The order of levels in a linear-plus-quadratic potential in two dimensions

(a) A particle in two dimensions has H = −∇² + V with V = r²/2 + r/4 (ħ²/2m = 1). Let E(n, ℓ) be the level with n radial nodes and angular momentum ℓ ≥ 0. Place E(1, 1) among the nodeless levels E(0, ℓ).
(b) As in (a), with V = r² + r/4.
(c) As in (a), with V = 9r² + r/4.

Bounds are rounded outwards (lower ones down, upper ones up). Percentages come from the rounded numbers as printed.

(a) Sector ℓ = 1. Writing ψ = re^(iθ)f(r) makes f a radial function in 4 dimensions, with ∇²f = f″ + 3f′/r and weight r³. Let ξ = P exp(−∫W dr) have one node. States that vanish at ξ's node form a subspace of codimension one, on which Barta's argument works on each side, so E(1, 1) ≥ inf U with U = Hξ/ξ = V + div W − W² + (2WP′ − ∇²P)/P and div W = W′ + 3W/r. W is chosen to cancel the pole, and primes mean d/dr. Take P = r − 3/2 and W = 7r/10 − 1/20. Then
  2WP′ − ∇²P = 7r/5 − 1/10 − 3/r = (7/5 + 2/r)(r − 3/2)
  V + div W − W² = r²/100 + 8r/25 + 1119/400 − 3/(20r)
  U = r²/100 + 8r/25 + 1679/400 + 37/(20r)
  r(U − 231/40) = r³/100 + 8r²/25 − 631r/400 + 37/20 = (1/100)r(r − 2)² + (9/25)(r − 9/4)² + r/400 + 11/400 ≥ 0
so E(1, 1) ≥ 231/40 > 5.77.

Take φ = r² e^(−5r/2) and the orthogonal χ = (r − 8/5)φ. Matrix elements are taken as (g, Hh) = ∫(g′h′ + Vgh). Averaging over the normalized φ², ⟨rⁿ⁺¹⟩/⟨rⁿ⟩ = (n + 8)/5, so ⟨1/r²⟩ = 25/42, ⟨1/r⟩ = 5/7, ⟨r⟩ = 8/5, ⟨r²⟩ = 72/25, ⟨r³⟩ = 144/25 and ⟨r⁴⟩ = 1584/125. Then
  (φ, Hφ) = ⟨r²/2 + r/4 + 25/4 − 10/r + 4/r²⟩ = 36/25 + 2/5 + 25/4 − 50/7 + 50/21 = 6989/2100
  (φ, Hχ) = ⟨r³/2 − 11r²/20 + 117r/20 − 45/2 + 22/r − 32/(5r²)⟩ = 72/25 − 198/125 + 234/25 − 45/2 + 110/7 − 80/21 = 319/5250
  (χ, Hχ) = ⟨r⁴/2 − 27r³/20 + 673r²/100 − 859r/25 + 65 − 224/(5r) + 256/(25r²)⟩ = 792/125 − 972/125 + 12114/625 − 6872/125 + 65 − 32 + 128/21 = 27059/13125
  ‖χ‖² = ⟨r² − 16r/5 + 64/25⟩ = 72/25 − 128/25 + 64/25 = 8/25
The Ritz values solve (E − 6989/2100)(E − 27059/4200) = 101761/8820000, so E(0, 1) ≤ 13679/2800 − √((13081/8400)² + 101761/8820000) < 3.33 and E(1, 1) ≤ 13679/2800 + √((13081/8400)² + 101761/8820000) < 6.45.

Sector ℓ = 2, where ψ = r²f(r) times a harmonic and the weight is r⁵. The state f = e^(−a²r²/2) has ⟨rⁿ⁺²⟩/⟨rⁿ⟩ = (n + 6)/(2a²) and ⟨r⟩ = 15√π/(16a), and kinetic energy 3a². So ⟨H⟩ = 3a² + 3/(2a²) + 15√π/(64a), which has a minimum near a = 0.865, and a = 5/6 gives E(0, 2) ≤ 25/12 + 54/25 + 9√π/32 < 4.75.

Sector ℓ = 4, where ψ = r⁴f(r) times a harmonic and the weight is r⁹. Here H ≥ inf U with U = V + div W − W² and div W = W′ + 9W/r. For W = 7r/10,
  div W = 7 and W² = 49r²/100
  U = r²/100 + r/4 + 7
  U − 7 = r²/100 + r/4 ≥ 0
so E(0, 4) ≥ 7.

So E(0, 2) < E(1, 1) < E(0, 4), with 5.77 ≤ E(1, 1) ≤ 6.45, a width of 23% of its numerical height above E(0, 1). These bounds don't place E(0, 3). Numerically (uncertified), E(1, 1) ≈ 6.194, E(0, 1) ≈ 3.217, E(0, 2) ≈ 4.730, E(0, 3) ≈ 6.226 and E(0, 4) ≈ 7.712.

(b) Sector ℓ = 1. Writing ψ = re^(iθ)f(r) makes f a radial function in 4 dimensions, with ∇²f = f″ + 3f′/r and weight r³. The isotonic potential V₀ = r² − 19/(100r²) has levels eₙ = 4n + 19/5. Since
  r²(V − V₀ − 21/50) = r³/4 − 21r²/50 + 19/100 = (1/4)r(r − 6/5)² + (9/50)(r − 1)² + 1/100 ≥ 0
min–max gives E(1, 1) ≥ 39/5 + 21/50 = 411/50.

Take φ = r² e^(−3r) and the orthogonal χ = (r − 4/3)φ. Averaging over the normalized φ², ⟨rⁿ⁺¹⟩/⟨rⁿ⟩ = (n + 8)/6, so ⟨1/r²⟩ = 6/7, ⟨1/r⟩ = 6/7, ⟨r⟩ = 4/3, ⟨r²⟩ = 2, ⟨r³⟩ = 10/3 and ⟨r⁴⟩ = 55/9. Then
  (φ, Hφ) = ⟨r² + r/4 + 9 − 12/r + 4/r²⟩ = 2 + 1/3 + 9 − 72/7 + 24/7 = 94/21
  (φ, Hχ) = ⟨r³ − 13r²/12 + 26r/3 − 27 + 22/r − 16/(3r²)⟩ = 10/3 − 13/6 + 104/9 − 27 + 132/7 − 32/7 = 1/126
  (χ, Hχ) = ⟨r⁴ − 29r³/12 + 91r²/9 − 374r/9 + 65 − 112/(3r) + 64/(9r²)⟩ = 55/9 − 145/18 + 182/9 − 1496/27 + 65 − 32 + 128/21 = 743/378
  ‖χ‖² = ⟨r² − 8r/3 + 16/9⟩ = 2 − 32/9 + 16/9 = 2/9
The Ritz values solve (E − 94/21)(E − 743/84) = 1/3528, so E(0, 1) ≤ 373/56 − √((367/168)² + 1/3528) < 4.48 and E(1, 1) ≤ 373/56 + √((367/168)² + 1/3528) < 8.85.

Sector ℓ = 2, where ψ = r²f(r) times a harmonic and the weight is r⁵. The state f = e^(−a²r²/2) has ⟨rⁿ⁺²⟩/⟨rⁿ⟩ = (n + 6)/(2a²) and ⟨r⟩ = 15√π/(16a), and kinetic energy 3a². So ⟨H⟩ = 3a² + 3/a² + 15√π/(64a), which has a minimum near a = 1.02, and a = 1 gives E(0, 2) ≤ 3 + 3 + 15√π/64 = 6 + 15√π/64 < 6.42.

Sector ℓ = 4, where ψ = r⁴f(r) times a harmonic and the weight is r⁹. Here H ≥ inf U with U = V + div W − W² and div W = W′ + 9W/r. For W = r,
  div W = 10 and W² = r²
  U = r/4 + 10
  U − 10 = r/4 ≥ 0
so E(0, 4) ≥ 10.

So E(0, 2) < E(1, 1) < E(0, 4), with 8.22 ≤ E(1, 1) ≤ 8.85, a width of 15% of its numerical height above E(0, 1). These bounds don't place E(0, 3). Numerically (uncertified), E(1, 1) ≈ 8.454, E(0, 1) ≈ 4.329, E(0, 2) ≈ 6.412, E(0, 3) ≈ 8.481 and E(0, 4) ≈ 10.542.

(c) Sector ℓ = 1. Writing ψ = re^(iθ)f(r) makes f a radial function in 4 dimensions, with ∇²f = f″ + 3f′/r and weight r³. The isotonic potential V₀ = 9r² − 99/(2500r²) has levels eₙ = 3(4n + 99/25). Since
  r²(V − V₀ − 1/4) = r³/4 − r²/4 + 99/2500 = (r − 2/3)²(r/4 + 1/12) + 173/67500 ≥ 0
min–max gives E(1, 1) ≥ 597/25 + 1/4 = 2413/100.

Take φ = r² e^(−5r) and the orthogonal χ = (r − 4/5)φ. Averaging over the normalized φ², ⟨rⁿ⁺¹⟩/⟨rⁿ⟩ = (n + 8)/10, so ⟨1/r²⟩ = 50/21, ⟨1/r⟩ = 10/7, ⟨r⟩ = 4/5, ⟨r²⟩ = 18/25, ⟨r³⟩ = 18/25 and ⟨r⁴⟩ = 99/125. Then
  (φ, Hφ) = ⟨9r² + r/4 + 25 − 20/r + 4/r²⟩ = 162/25 + 1/5 + 25 − 200/7 + 200/21 = 6632/525
  (φ, Hχ) = ⟨9r³ − 139r²/20 + 124r/5 − 45 + 22/r − 16/(5r²)⟩ = 162/25 − 1251/250 + 496/25 − 45 + 220/7 − 160/21 = 659/5250
  (χ, Hχ) = ⟨9r⁴ − 283r³/20 + 759r²/25 − 1746r/25 + 65 − 112/(5r) + 64/(25r²)⟩ = 891/125 − 2547/250 + 13662/625 − 6984/125 + 65 − 32 + 128/21 = 53089/26250
  ‖χ‖² = ⟨r² − 8r/5 + 16/25⟩ = 18/25 − 32/25 + 16/25 = 2/25
The Ritz values solve (E − 6632/525)(E − 53089/2100) = 434281/2205000, so E(0, 1) ≤ 26539/1400 − √((26561/4200)² + 434281/2205000) < 12.62 and E(1, 1) ≤ 26539/1400 + √((26561/4200)² + 434281/2205000) < 25.30.

Sector ℓ = 2, where ψ = r²f(r) times a harmonic and the weight is r⁵. The state f = e^(−a²r²/2) has ⟨rⁿ⁺²⟩/⟨rⁿ⟩ = (n + 6)/(2a²) and ⟨r⟩ = 15√π/(16a), and kinetic energy 3a². So ⟨H⟩ = 3a² + 27/a² + 15√π/(64a), which has a minimum near a = 1.74, and a = 5/3 gives E(0, 2) ≤ 25/3 + 243/25 + 9√π/64 = 1354/75 + 9√π/64 < 18.31.

Sector ℓ = 4, where ψ = r⁴f(r) times a harmonic and the weight is r⁹. Here H ≥ inf U with U = V + div W − W² and div W = W′ + 9W/r. For W = 3r,
  div W = 30 and W² = 9r²
  U = r/4 + 30
  U − 30 = r/4 ≥ 0
so E(0, 4) ≥ 30.

So E(0, 2) < E(1, 1) < E(0, 4), with 24.13 ≤ E(1, 1) ≤ 25.30, a width of 9.7% of its numerical height above E(0, 1). These bounds don't place E(0, 3). Numerically (uncertified), E(1, 1) ≈ 24.263, E(0, 1) ≈ 12.191, E(0, 2) ≈ 18.239, E(0, 3) ≈ 24.279 and E(0, 4) ≈ 30.314.